Searching for the best lower bound from a fixed number of operators: two C–N σ bonds of diaminocarbene with its N1–C and C–N3 bonds stretched to 2.15 Å

Diaminocarbene (CH₄N₂, SMILES N[C]N, with its heavy atoms numbered from the left), with its N1–C and C–N3 bonds stretched from 1.33 to 2.15 Å. We keep 4 electrons in 4 delocalized RHF/cc-pVDZ orbitals, named by their main parts, and freeze the other 20. Filled in the mean field: 1 = σ(N1–C) + σ(C–N3), 2 = σ(N1–C) − σ(C–N3). Empty: 3 = σ*(N1–C) − σ*(C–N3), 4 = σ*(N1–C) + σ*(C–N3).

Let a_p and b_p remove an up and a down electron from orbital p, and E_pq = a_p†a_q + b_p†b_q. Then H = Σ h_pq E_pq + ½ Σ (pq|rs) (E_pq E_rs − δ_qr E_ps) is defined by these rounded integrals, with h_pq = h_qp and (pq|rs) = (qp|rs) = (rs|pq). Any others are set to zero. That can drop small repulsion integrals, apart from their mean field, which we add to h. With that and the rounding, this H is only a model of the active space. Energies are in millihartree.
h11 = −1594, h22 = −1567, h33 = −1349, h44 = −1288, h13 = 71, h24 = 50
(11|11) = 411, (11|22) = 399, (11|33) = 419, (11|44) = 395, (22|22) = 405, (22|33) = 396, (22|44) = 402, (33|33) = 469, (33|44) = 438, (44|44) = 482
(12|12) = 144, (13|13) = 118, (14|14) = 57, (23|23) = 74, (24|24) = 108, (34|34) = 74
(11|13) = −13, (11|24) = 5, (22|13) = 13, (22|24) = 8, (33|13) = −63, (33|24) = −35, (44|13) = −53, (44|24) = −70
(12|14) = 68, (12|23) = 84, (12|34) = 94, (13|24) = 97, (14|23) = 64, (14|34) = 43, (23|34) = 54

E₀ is the lowest energy of this finite-basis H for 4 electrons with total spin 0. ⟨H⟩ is linear in the moments γ_pq = ⟨E_pq⟩ and Γ(pq|rs) = ⟨E_pq E_rs⟩ − δ_qr γ_ps, the spin-free one- and two-electron reduced density matrices (RDMs). As H is real, we can take the state to be real, with γ_pq = γ_qp and Γ(pq|rs) = Γ(rs|pq) = Γ(qp|sr). Minimizing ⟨H⟩ over all values of the moments that meet a chosen set of necessary conditions is a semidefinite program, and gives a lower bound (the variational 2-RDM method, or bootstrap).

Our operators are the excitations E_pq, the triplet excitations M_pq = √6 b_p†a_q, the singlet pairs S_pq = b_q a_p + b_p a_q, the triplet pairs T_pq = √6 a_q a_p, the hole pairs S† and T†, and c_p = √2 a_p and c†. The square roots only clear fractions. Averaging a state over all directions of its spin leaves γ and Γ unchanged, so we always do so, for trial states too. Then γ and Γ determine the averages of our operators' products, through ⟨a_p†a_q⟩ = γ_pq/2, ⟨a_p†b_r†b_s a_q⟩ = [2Γ(pq|rs) + Γ(ps|rq)]/6 and ⟨a_p†a_r†a_s a_q⟩ = [Γ(pq|rs) − Γ(ps|rq)]/6, and the same with a and b exchanged.

The N-representability conditions that we impose are:
- Sum rules, two for the number of electrons and one for the total spin: Σ γ_pp = 4, Σ_r Γ(pq|rr) = 3γ_pq and Σ_r Γ(pr|rq) = 0.
- The square O†O has ⟨O†O⟩ ≥ 0 for every real combination O of the operators in a chosen basis, so that their moment matrix ⟨A†B⟩ is positive semidefinite. It has a block for each type of operator, and the constant 1 counts as type E. Complete blocks give the P (S, T), Q (S†, T†) and G (E, M) conditions.

For a cubic operator O, the three-body terms cancel in the anticommutator {O†, O} = O†O + OO†, which we take as its square. So ⟨{O†, O}⟩ ≥ 0 is one more condition on the same moments (Erdahl). Cubic operators in the basis get blocks of their own, with entries ⟨{A†, B}⟩. The blocks Ec and Ma hold the products E_pq c_r (spin 1/2) and M_pq a_r (spin 3/2), and if complete they give the T2 condition. Sc and Ta hold S_pq c_r (spin 1/2) and T_pq a_r (spin 3/2), and give T1. Not all are independent, as S_pq c_r + S_qr c_p + S_rp c_q = 0.

This H is small enough to diagonalize, so we do that first. To make a trial state, we take the main kets of the exact lowest state, and optimize and round their amplitudes. This trial state, which we don't normalize, gives an upper bound. In its kets, pq creates the singlet pair a_p†b_q† + a_q†b_p†, and pp creates a_p†b_p†.
ψ = 500|11 22⟩ − 82|22 33⟩ − 69|11 44⟩ + 55|12 34⟩ − 53|11 33⟩ − 35|22 44⟩ + 26|33 44⟩ − 17|11 24⟩ − 16|13 22⟩ − 5|13 24⟩ − 3|13 44⟩
Its energy is U ≈ −4281.924, and its correlation energy, counted from its first ket, is 84. The orbitals hold 1.89, 1.89, 0.12 and 0.10 electrons. By the gap we mean U minus the lower bound, and by a gain or loss a rise or fall of the lower bound. We also use E₀ to judge our progress and decide when to stop.

We start with every linear and quadratic operator in the basis. The bound is then −4283.845.

We may add 10 operators, and want the smallest gap. We first choose them greedily. At each step we look for single operators or small groups that would rule out the current minimizer, and shortlist them, mainly by cheap estimates that use ψ. We try each candidate by solving again, and keep the one that raises the bound most per operator. Those that we show or work through are picked afterwards: the winner, and a sample that favours large gains and violations. Choices are made before rounding, and ties or very near ties are broken arbitrarily. Gains, losses and computed bounds follow from the rounded gaps, so a very small gain or loss shows as zero. Moments, matrix entries, weights and other diagnostics are each rounded from unrounded values, so they can disagree in the last digits, or show as zero when small. Numbers are computed in floating point unless they are called proved. Proved bounds are rounded outwards, and the windows between them come from the printed numbers, as do percentages. By the minimizer we mean the optimal moments, taken near their analytic centre if they aren't unique.

The dual solution is a certificate: it writes ⟨H⟩ as the bound plus nonnegative terms, such as weighted squares. A term's slack is its value in ψ, so the slacks add up to the gap and show where the bound, or ψ, falls short. In a tight certificate, an operator's square can therefore have a large weight only if the operator nearly annihilates ψ. A certificate's split into squares isn't unique, so squares that we quote in different places can come from different splits. If a square averages to −v at the minimizer, forcing it up to zero should raise the bound by about kv²/2, where k is its stiffness. A new operator often gains more than that, since it allows other squares too. One extra solve gives the stiffness of every square: 1/k = gᵀ(∇²Φ)⁻¹g, where g is the gradient of that average with respect to the independent moments, and Φ = −μ Σ log det is the interior-point solver's barrier, summed over the blocks and scalar inequalities, at the central path's point with μ = gap/200.

Step 1. The gap is 1.921. We try 22 candidates, and show 14.
Slack in each block or other part of the certificate, leaving out any that rounds to zero: E 1.08, M 0.45, S 0.28, S† 0.10, T 0.01.
Terms with most slack, taking at most one from each block: the square of E13 + 0.95 E24 + 0.29 E31 − 0.58 + … with weight 122 has 0.68; the square of M34 + 0.92 M23 + 0.86 M14 + 0.78 M43 + … with weight 9.0 has 0.26; the square of S44 − 0.85 S33 + 0.22 S13 + 0.08 S22 + … with weight 12 has 0.24.
(a) The minimizer has Γ(12|43) = −0.132 (−0.126 in ψ; coefficient 188 in ⟨H⟩, counting every term with this moment). For A = M11a4 and B = M12a3,
⟨{A†, A}⟩ = 3γ11 − 3Γ(11|11) − Γ(11|44) − 2Γ(14|41) = 0.123
⟨{A†, B}⟩ = Γ(12|43) − Γ(13|42) = −0.211, ⟨{B†, B}⟩ = 3γ11 − 2Γ(11|22) − 2Γ(11|33) − Γ(12|21) − Γ(13|31) + Γ(22|33) − Γ(23|32) = 0.306
So O = A + 0.7B has ⟨{O†, O}⟩ = −0.022, against 0.0036 in ψ.
Adding M11a4 and M12a3 would give the enlarged matrix the lowest eigenvalue −0.016, whose eigenvector's square has stiffness 3500, which suggests a gain of 0.45. They gain 0.373, though neither helps alone.
(b) The minimizer has Γ(34|34) = 0.056 (0.047 in ψ; coefficient 74 in ⟨H⟩) and Γ(33|44) = 0.065 (0.057 in ψ). For A = M41a3, B = M31a4 and C = M13a4,
⟨{A†, A}⟩ = 3γ44 + Γ(11|33) − 2Γ(11|44) − Γ(13|31) − Γ(14|41) − 2Γ(33|44) − Γ(34|43) = 0.065
⟨{A†, B}⟩ = −3Γ(34|34) = −0.168, ⟨{B†, B}⟩ = 3γ33 − 2Γ(11|33) + Γ(11|44) − Γ(13|31) − Γ(14|41) − 2Γ(33|44) − Γ(34|43) = 0.30
⟨{A†, C}⟩ = 3Γ(14|14) = −0.43, ⟨{B†, C}⟩ = −3Γ(13|13) = 1.05, ⟨{C†, C}⟩ = 3γ11 − 2Γ(11|33) − 2Γ(11|44) − Γ(13|31) − Γ(14|41) + Γ(33|44) − Γ(34|43) = 5.39
So O = A + 0.7B − 0.05C has ⟨{O†, O}⟩ = −0.040, against 0.0040 in ψ.
Adding M13a4, M31a4 and M41a3 would give eigenvalue −0.027 and stiffness 730, so we expect 0.27. They gain 0.449, though none of them helps alone.
(c) The minimizer has Γ(12|21) = −1.750 (−1.739 in ψ; coefficient 144 in ⟨H⟩) and Γ(12|43) = −0.132 (−0.126 in ψ; coefficient 188 in ⟨H⟩). For A = S12c4 and B = S22c3,
⟨{A†, A}⟩ = 4 − 2γ11 − 2γ22 − 2γ44 + 2Γ(11|22) + Γ(11|44) + 2Γ(12|21) + Γ(22|44) = 0.148
⟨{A†, B}⟩ = 2Γ(12|43) = −0.264, ⟨{B†, B}⟩ = 8 − 8γ22 − 4γ33 + 4Γ(22|22) + 4Γ(22|33) = 0.406
So O = A + 0.6B has ⟨{O†, O}⟩ = −0.023, against 0.0095 in ψ.
Adding S12c4 and S22c3 would give eigenvalue −0.017 and stiffness 2300, so we expect 0.33. They gain 0.236, though neither helps alone.
Gains from other candidates: M21a4 and M22a3 → 0.331; M31a4, M32a3 and M41a3 → 0.481; M31a4 and M41a3 → 0.252; M32a4, M41a4 and M42a3 → 0.492; M32a4 and M42a3 → 0.249; M41a4 and M42a3 → 0.211; S11c2, S33c2 and S44c2 → 0.449; S24c3, S33c1 and S44c1 → 0.516; S33c1, S34c2 and S44c1 → 0.395; S33c1 and S44c1 → 0.249; S33c2 and S44c2 → 0.252.
We keep M11a4 and M12a3.

Step 2. The gap is 1.548. We try 22 candidates, and show 8.
(a) The minimizer has Γ(22|33) = 0.159 (0.147 in ψ) and Γ(11|33) = 0.073 (0.089 in ψ). For A = M21a3 and B = M12a3,
⟨{A†, A}⟩ = 3γ22 − 2Γ(11|22) + Γ(11|33) − Γ(12|21) − Γ(13|31) − 2Γ(22|33) − Γ(23|32) = 0.036
⟨{A†, B}⟩ = −3Γ(12|12) = −0.124, ⟨{B†, B}⟩ = 3γ11 − 2Γ(11|22) − 2Γ(11|33) − Γ(12|21) − Γ(13|31) + Γ(22|33) − Γ(23|32) = 0.27
So O = A + 0.4B has ⟨{O†, O}⟩ = −0.020, against 0.011 in ψ.
Adding M21a3 would give eigenvalue −0.017 and stiffness 410, so we expect 0.059. It gains 0.146.
(b) The minimizer has Γ(12|43) = −0.133 (−0.126 in ψ; coefficient 188 in ⟨H⟩). For A = M11a4, B = M12a3 and C = M31a2,
⟨{A†, A}⟩ = 3γ11 − 3Γ(11|11) − Γ(11|44) − 2Γ(14|41) = 0.1608
⟨{A†, B}⟩ = Γ(12|43) − Γ(13|42) = −0.2099, ⟨{B†, B}⟩ = 3γ11 − 2Γ(11|22) − 2Γ(11|33) − Γ(12|21) − Γ(13|31) + Γ(22|33) − Γ(23|32) = 0.2741
⟨{A†, C}⟩ = −2Γ(13|24) − Γ(14|23) = 0.693, ⟨{B†, C}⟩ = 3Γ(13|13) = −0.994, ⟨{C†, C}⟩ = 3γ33 + Γ(11|22) − 2Γ(11|33) − Γ(12|21) − Γ(13|31) − 2Γ(22|33) − Γ(23|32) = 5.39
So O = A + 0.9B + 0.04C has ⟨{O†, O}⟩ = −0.0025, against 0.0010 in ψ.
Adding M31a2 would give eigenvalue −0.0015 and stiffness 39000, so we expect 0.044. It gains 0.045.
(c) The minimizer has Γ(22|44) = 0.052 (0.067 in ψ) and γ44 = 0.1000 (0.0971 in ψ). For A = S44c2, B = S33c2 and C = S11c2,
⟨{A†, A}⟩ = 8 − 4γ22 − 8γ44 + 4Γ(22|44) + 4Γ(44|44) = 0.048
⟨{A†, B}⟩ = 4Γ(34|34) = 0.178, ⟨{B†, B}⟩ = 8 − 4γ22 − 8γ33 + 4Γ(22|33) + 4Γ(33|33) = 0.36
⟨{A†, C}⟩ = 4Γ(14|14) = −0.42, ⟨{B†, C}⟩ = 4Γ(13|13) = −1.33, ⟨{C†, C}⟩ = 8 − 8γ11 − 4γ22 + 4Γ(11|11) + 4Γ(11|22) = 7.19
So O = A − 0.6B − 0.06C has ⟨{O†, O}⟩ = −0.055, against 0.015 in ψ.
Adding S11c2, S33c2 and S44c2 would give eigenvalue −0.041 and stiffness 200, so we expect 0.17. They gain 0.206, though none of them helps alone.
Gains from other candidates: M11a2 → 0.007; M31a2, M31a4 and M41a3 → 0.182; M32a4 and M42a3 → 0.094; S22c1, S33c1 and S44c1 → 0.162; S33c1 and S44c1 → 0.094.
We keep M21a3. Since M21a3 puts an electron into the nearly full σ(N1–C) − σ(C–N3), and its adjoint puts an electron into the nearly full σ(N1–C) + σ(C–N3), both nearly annihilate ψ, and its square averages to only 0.086 there. The new certificate has M21a3 in the square of M21a3 + 0.81 M12a3 + 0.36 M11a4, with weight 13.

Step 3. The gap is 1.402. We try 23 candidates, and show 9.
Slack by part: E 0.87, M 0.12, S 0.20, S† 0.03, T 0.05, T† 0.06, Ma 0.07.
Terms with most slack: the square of E13 + E24 + 0.3 E31 − 0.66 + … with weight 112 has 0.70; the square of S44 − 0.69 S33 + 0.33 S13 + 0.2 S24 + … with weight 12 has 0.17.
(a) The minimizer has Γ(22|33) = 0.157 (0.147 in ψ) and Γ(12|21) = −1.730 (−1.739 in ψ; coefficient 144 in ⟨H⟩). For A = M21a3 and B = M22a4,
⟨{A†, A}⟩ = 3γ22 − 2Γ(11|22) + Γ(11|33) − Γ(12|21) − Γ(13|31) − 2Γ(22|33) − Γ(23|32) = 0.0755
⟨{A†, B}⟩ = Γ(12|34) − Γ(14|32) = −0.1009, ⟨{B†, B}⟩ = 3γ22 − 3Γ(22|22) − Γ(22|44) − 2Γ(24|42) = 0.1296
So O = A + 0.8B has ⟨{O†, O}⟩ = −0.0030, against 0.0035 in ψ.
Adding M22a4 would give eigenvalue −0.0029 and stiffness 25000, so we expect 0.11. It gains 0.110.
(b) The minimizer has Γ(12|21) = −1.730 (−1.739 in ψ; coefficient 144 in ⟨H⟩) and Γ(22|33) = 0.157 (0.147 in ψ). For A = M21a3, B = M11a2 and C = M12a3,
⟨{A†, A}⟩ = 3γ22 − 2Γ(11|22) + Γ(11|33) − Γ(12|21) − Γ(13|31) − 2Γ(22|33) − Γ(23|32) = 0.076
⟨{A†, B}⟩ = −3Γ(12|32) = 0.0149, ⟨{B†, B}⟩ = 3γ11 − 3Γ(11|11) − Γ(11|22) − 2Γ(12|21) = 0.006
⟨{A†, C}⟩ = −3Γ(12|12) = −0.144, ⟨{B†, C}⟩ = 3Γ(11|13) + Γ(12|23) − Γ(13|22) = −0.010, ⟨{C†, C}⟩ = 3γ11 − 2Γ(11|22) − 2Γ(11|33) − Γ(12|21) − Γ(13|31) + Γ(22|33) − Γ(23|32) = 0.273
So O = A − 0.8B + 0.5C has ⟨{O†, O}⟩ = −0.012, against 0.0010 in ψ.
Adding M11a2 would give eigenvalue −0.0068 and stiffness 2700, so we expect 0.062. It gains 0.088.
Gains from other candidates: M13a4 → 0.028; M31a2 → 0.060; M31a4 → 0.027; M32a4, M41a4 and M43a4 → 0.138; M33a4 → 0.110; S11c2, S13c2 and S23c1 → 0.090; S11c3, S24c1 and S33c1 → 0.049.
We keep M22a4.

In tables, O combines the new operators, and perhaps some already in the basis, so that its square has a negative average at the minimizer.

Steps 4 and 5, showing only what we keep:
step | gap | add | O | ⟨{O†, O}⟩ | in ψ | gain
4 | 1.292 | M31a2 | M21a3 + 0.6 M22a4 − 0.05 M31a2 | −0.0039 | 0.00056 | 0.189
5 | 1.103 | M11a2, M13a4, M32a3, M33a4, M41a3 | M33a4 + 0.5 M32a3 − 0.3 M41a3 − 0.1 M11a2 + 0.07 M13a4 | −0.0066 | 0.0029 | 0.339

With 10 operators added, the bound is −4282.688 and the gap is 0.764.

Later choices can make earlier ones redundant, so we next try swaps. We take out each of the added operators in turn, try up to 20 likely others in its place, and list the best of them. For up to seven rounds we make the best swap, unless it gains very little. After the first round, a table may show only the best swap and a random sample of the others.

Swap 1. The gap is 0.764.
Terms with most slack: the square of E24 + 0.56 E13 + 0.22 E31 − 0.44 + … with weight 143 has 0.47; the square of S11† + 0.17 S33† − 0.14 S24† + 0.07 S44† + … with weight 29 has 0.13.
take out | gap without it | put in | gap then
M11a2 | 0.931 | M42a4 | 0.764
M11a4 | 0.764 | M31a4 | 0.643
M12a3 | 1.740 | M31a4 | 0.819
M13a4 | 0.889 | M31a4 | 0.777
M21a3 | 0.858 | M31a4 | 0.794
M22a4 | 0.764 | M31a4 | 0.643
M31a2 | 0.894 | M31a4 | 0.871
M32a3 | 0.859 | M31a4 | 0.731
M33a4 | 0.764 | M31a4 | 0.643
M41a3 | 0.843 | M31a4 | 0.810
Without M11a4, the minimizer has Γ(11|44) = 0.128 (0.120 in ψ) and Γ(34|34) = 0.050 (0.047 in ψ; coefficient 74 in ⟨H⟩). For A = M41a3, B = M33a4, C = M31a4 and D = M31a2,
⟨{A†, A}⟩ = 3γ44 + Γ(11|33) − 2Γ(11|44) − Γ(13|31) − Γ(14|41) − 2Γ(33|44) − Γ(34|43) = 0.0908
⟨{A†, B}⟩ = 3Γ(14|34) = 0.0043, ⟨{B†, B}⟩ = 3γ33 − 3Γ(33|33) − Γ(33|44) − 2Γ(34|43) = 0.0092
⟨{A†, C}⟩ = −3Γ(34|34) = −0.1505, ⟨{B†, C}⟩ = −3Γ(13|33) + Γ(13|44) − Γ(14|43) = −0.0205, ⟨{C†, C}⟩ = 3γ33 − 2Γ(11|33) + Γ(11|44) − Γ(13|31) − Γ(14|41) − 2Γ(33|44) − Γ(34|43) = 0.267
⟨{A†, D}⟩ = −3Γ(23|43) = −0.012, ⟨{B†, D}⟩ = Γ(13|24) − Γ(14|23) = −0.065, ⟨{C†, D}⟩ = Γ(11|24) − Γ(12|41) − Γ(23|34) − 2Γ(24|33) = −0.17, ⟨{D†, D}⟩ = 3γ33 + Γ(11|22) − 2Γ(11|33) − Γ(12|21) − Γ(13|31) − 2Γ(22|33) − Γ(23|32) = 5.33
So O = A + 0.9B + 0.6C + 0.03D has ⟨{O†, O}⟩ = −0.0062, against 0.0018 in ψ.
We swap M11a4 for M31a4.

Swap 2. The gap is 0.643.
take out | gap without it | put in | gap then
M11a2 | 0.900 | M42a4 | 0.643
M12a3 | 0.819 | – | –
M13a4 | 0.777 | – | –
M21a3 | 0.794 | – | –
M22a4 | 0.714 | M11a4 | 0.643
M31a2 | 0.871 | – | –
M31a4 | 0.764 | – | –
M32a3 | 0.731 | M42a4 | 0.643
M33a4 | 0.766 | M11a4 | 0.643
M41a3 | 0.810 | – | –
These swaps would gain very little, if anything, so we stop.

A greedy search favours the blocks that it has already opened. So for each block that lacks more than 4 operators at the start, we also try filling it first, and using the others only once it stops gaining. In both stages we undo any last steps that gain little per operator. These are the operators picked, with the gap after each:
Block Ec first: E12c4, E13c1, E22c3, E24c1 and E34c4 → 1.554; E11c3 and E21c4 → 1.391; E31c1 → 1.320; E33c3 → 1.138.
Block Ma first: we end with the same operators as the greedy search.
Block Sc first: S24c3, S33c1 and S44c1 → 1.405; S22c1 → 1.301; S14c2 → 1.200; S23c4 → 1.099; S12c4 → 1.044; S11c3, S22c3 and S44c3 → 0.794.
We also try a beam search, with a tighter shortlist. It extends each basis by only its most promising candidates, and keeps the best four such bases of each size, counting those with equal gaps as one. It picks these, with the gap after each: M11a4 and M12a3 → 1.548; M21a3 → 1.402; M22a4 → 1.292; M31a2 → 1.103; M11a2 → 1.044; M13a4 → 0.892; M32a3 → 0.843; M31a4 and M41a3 → 0.643.

We can also work downwards, by completing blocks and then repeatedly dropping the new operators that the certificate needs least, until few enough are left:
blocks completed | new operators | gap with them all | left after pruning | gap
Ec | 64 | 0.111 | E13c1, E14c2, E23c2, E24c1, E31c1, E32c2, E33c3, E41c2, E42c1, E44c3 | 1.661
Ma | 24 | 0.506 | M12a3, M12a4, M13a4, M21a4, M22a4, M23a4, M31a3, M32a4, M33a4, M43a4 | 1.013
Sc | 24 | 0.506 | S11c3, S11c4, S13c4, S14c2, S14c3, S22c1, S24c1, S33c2, S33c4, S44c3 | 1.040
all | 116 | 0.078 | E11c3, E14c4, E22c1, E23c2, E23c4, E24c1, E24c3, E33c3, E34c4, E44c3 | 1.546

The best choice that we kept is M11a2, M12a3, M13a4, M21a3, M22a4, M31a2, M31a4, M32a3, M33a4 and M41a3, with a gap of 0.643 against the greedy 0.764. It has 9 operators in common with the greedy choice.

Completing every cubic block would leave a gap of 0.078.

The sum-of-squares certificate for the conditions that we chose, rounded to rational numbers and verified in exact arithmetic, proves E₀ ≥ −4282.568. These are some of its main squares:
weight | operator | slack
218 | S12† + 0.22 S34† + 0.15 S23† + 0.1 S14† | 0.02
79 | S11† + 0.65 S22† + 0.29 S24† + 0.29 S13† + … | 0.04
98 | M11a2 − 0.33 M32a3 − 0.29 M31a4 + 0.27 M22a4 + … | 0.04
53 | M32a3 − 0.68 M41a3 − 0.51 M21a3 − 0.49 M22a4 + … | 0.01
34 | M33a4 + 0.56 M41a3 + 0.32 M31a4 − 0.14 M22a4 + … | 0.01
18 | M12a3 + 0.85 M21a3 − 0.76 M22a4 − 0.55 M41a3 + … | 0.01
To see why S12† and S34† go together, note that S12†|12 34⟩ = −2 S34†|11 22⟩ and S12†|13 24⟩ = S34†|11 22⟩. In ψ, |12 34⟩, |13 24⟩ and |11 22⟩ have amplitudes 55, −5 and 500, so they cancel in S12† + 0.23 S34†. Its square averages to 0.0004 in ψ, against 0.10 for S12† alone.
Since M41a3 takes an electron from the nearly empty orbital 3, and its adjoint takes an electron from the nearly empty orbital 4, both nearly annihilate ψ, and its square averages to only 0.086 there.

With the trial state, we have proved −4282.568 ≤ E₀ ≤ −4281.923, a window of 0.645, or 0.77% of ψ's correlation energy. Our earlier diagonalization gave E₀ ≈ −4281.944, so the lower bound is off by 0.624 and the upper by 0.021.